Magnetization steps of spins 3/2 on a square antiprism

All 8 sites have spin s = 3/2. H = Σ J Sᵢ·Sⱼ over 16 bonds:
J = 1 on 1–2, 1–4, 1–5, 1–6, 2–3, 2–6, 2–7, 3–4, 3–7, 3–8, 4–5, 4–8, 5–6, 5–8, 6–7, 7–8
Bound the lowest energy E(S) of each total spin. With M the total Sᶻ, which M are provably the ground state's in H − hM?

Bounds on E(S) are rounded outwards (lower ones down, upper ones up). Gaps, steps and percentages come from the printed numbers.

The polarized state has E(12) = 16×2.25 = 36. A magnon Σ uᵢS⁻ᵢ lowers this by ε if εuᵢ = Σⱼ J sⱼ(uᵢ − uⱼ). Here Σⱼ J sⱼ is 6 on every site, which leads to ε(ε − 6)(ε − 9)²(ε² − 12ε + 63/2)² = 0. The largest ε is 9 (2-fold). With each spin split into 2s spins 1/2, magnons are bosons whose hard cores and SᶻSᶻ repulsion (J > 0) only raise the energy, so E(12 − k) ≥ 36 − 9k, and ε is the saturation field. A mode with this ε has u = 1 on {1,3} and −1 on {2,4}, and 0 elsewhere.

For S = 2, split H − 2.75M into solvable pieces and their symmetry images, whose minima add up to a lower bound. S(A) sums the spins on the sites A, and a ⊗ b → c gives the sizes of two spins and of their sum. M′ is a piece's own M:
  0.25 S(1,2,6)² − 0.75M′ is least at spin 1/2: 0.25×0.75 − 0.75×(1/2) = −0.1875 [8 images]
  0.5 S(1,3)·S(2,4) − 0.5M′ is least at 3 ⊗ 3 → 0: 0.5×(−12) − 0.5×0 = −6; likewise S(5,7)·S(6,8)
Bonds in several pieces get their full J: 2×0.5 = 1 on 1–2, 1–5 (and bonds equivalent by symmetry). The pieces' fields total 3×0.75 + 0.5 = 2.75 on every site. Subtract the squares' s(s+1) terms, 22.5. The sum is −8×0.1875 − 2×6 − 22.5 = −36, so at M = S, E(S) ≥ −36 + 2.75S.

A moment bound minimizes ⟨H⟩ requiring only ⟨O†O⟩ ≥ 0 for spin polynomials O of a given degree (at degree 3, scalars and vectors on connected sites), and that S² acts as S(S+1) in the moments used. From degree 2 it also uses two facts about a sector's lowest state: ⟨[H, Sᵢ·Sⱼ×Sₖ]⟩ = 0, and ⟨[O, [H, O]]⟩ ≥ 0 for O = Σ c Sᵢ·Sⱼ. At S = 2 the sizes are 4 (<0.1 s), 42 (<0.1 s) and 258 (0.3 s) moments. Certified bounds on E(S), with the pieces retuned for each S:
S | multiplets | magnons ≥ | pieces ≥ | degree 1 ≥ | degree 2 ≥ | degree 3 ≥ | trial ≤
11 | 7 | 27.000 | 26.250 | 19.499 | 26.736 | 26.998 | 27.000
10 | 28 | 18.000 | 16.500 | 11.249 | 18.228 | 18.450 | 18.459
9 | 84 | 9.000 | 7.750 | 3.749 | 10.479 | 10.727 | 10.894
8 | 202 | 0.000 | 0.000 | −3.001 | 3.490 | 3.755 | 3.829
7 | 406 | −9.000 | −7.250 | −9.001 | −2.735 | −2.466 | −2.258
6 | 700 | −18.000 | −13.500 | −14.251 | −8.195 | −7.932 | −7.824
5 | 1044 | −27.000 | −18.750 | −18.751 | −12.886 | −12.636 | −12.406
4 | 1351 | −36.000 | −24.000 | −22.501 | −16.806 | −16.570 | −16.446
3 | 1505 | −45.000 | −27.250 | −25.501 | −19.953 | −19.728 | −19.495
2 | 1400 | −54.000 | −30.500 | −27.751 | −22.327 | −22.106 | −21.996
1 | 1000 | −63.000 | −32.500 | −29.251 | −23.918 | −23.704 | −23.498
0 | 364 | −72.000 | −33.000 | −30.001 | −24.689 | −24.491 | −24.478

Relative to the spectrum's width, about 36 + 24.478 = 60.478, the worst gaps to the trial energies are 79% for magnons (at S = 0), 15% for pieces (at S = 1), 12% for degree 1 (at S = 11), 0.79% for degree 2 (at S = 5) and 0.39% for degree 3 (at S = 3).

M = S is lowest wherever its trial energy − hS is below the lower bound − hS′ of every other spin S′. That proves these steps below saturation:
  M = 0 between h = 0 and −23.704 + 24.478 = 0.774
  M = 1 between h = −23.498 + 24.491 = 0.993 and −22.106 + 23.498 = 1.392
  M = 2 between h = −21.996 + 23.704 = 1.708 and −19.728 + 21.996 = 2.268
  M = 3 between h = −19.495 + 22.106 = 2.611 and −16.57 + 19.495 = 2.925
  M = 4 between h = −16.446 + 19.728 = 3.282 and −12.636 + 16.446 = 3.81
  M = 5 between h = −12.406 + 16.57 = 4.164 and −7.932 + 12.406 = 4.474
  M = 6 between h = −7.824 + 12.636 = 4.812 and −2.466 + 7.824 = 5.358
  M = 7 between h = −2.258 + 7.932 = 5.674 and 3.755 + 2.258 = 6.013
  M = 8 between h = 3.829 + 2.466 = 6.295 and 10.727 − 3.829 = 6.898
  M = 9 between h = 10.894 − 3.755 = 7.139 and 18.45 − 10.894 = 7.556
  M = 10 between h = 18.459 − 10.727 = 7.732 and 27 − 18.459 = 8.541
  M = 11 between h = 27 − 18.45 = 8.55 and 36 − 27 = 9
The widest of these, at 5/6 of the full M, spans 9.0% of the saturation field.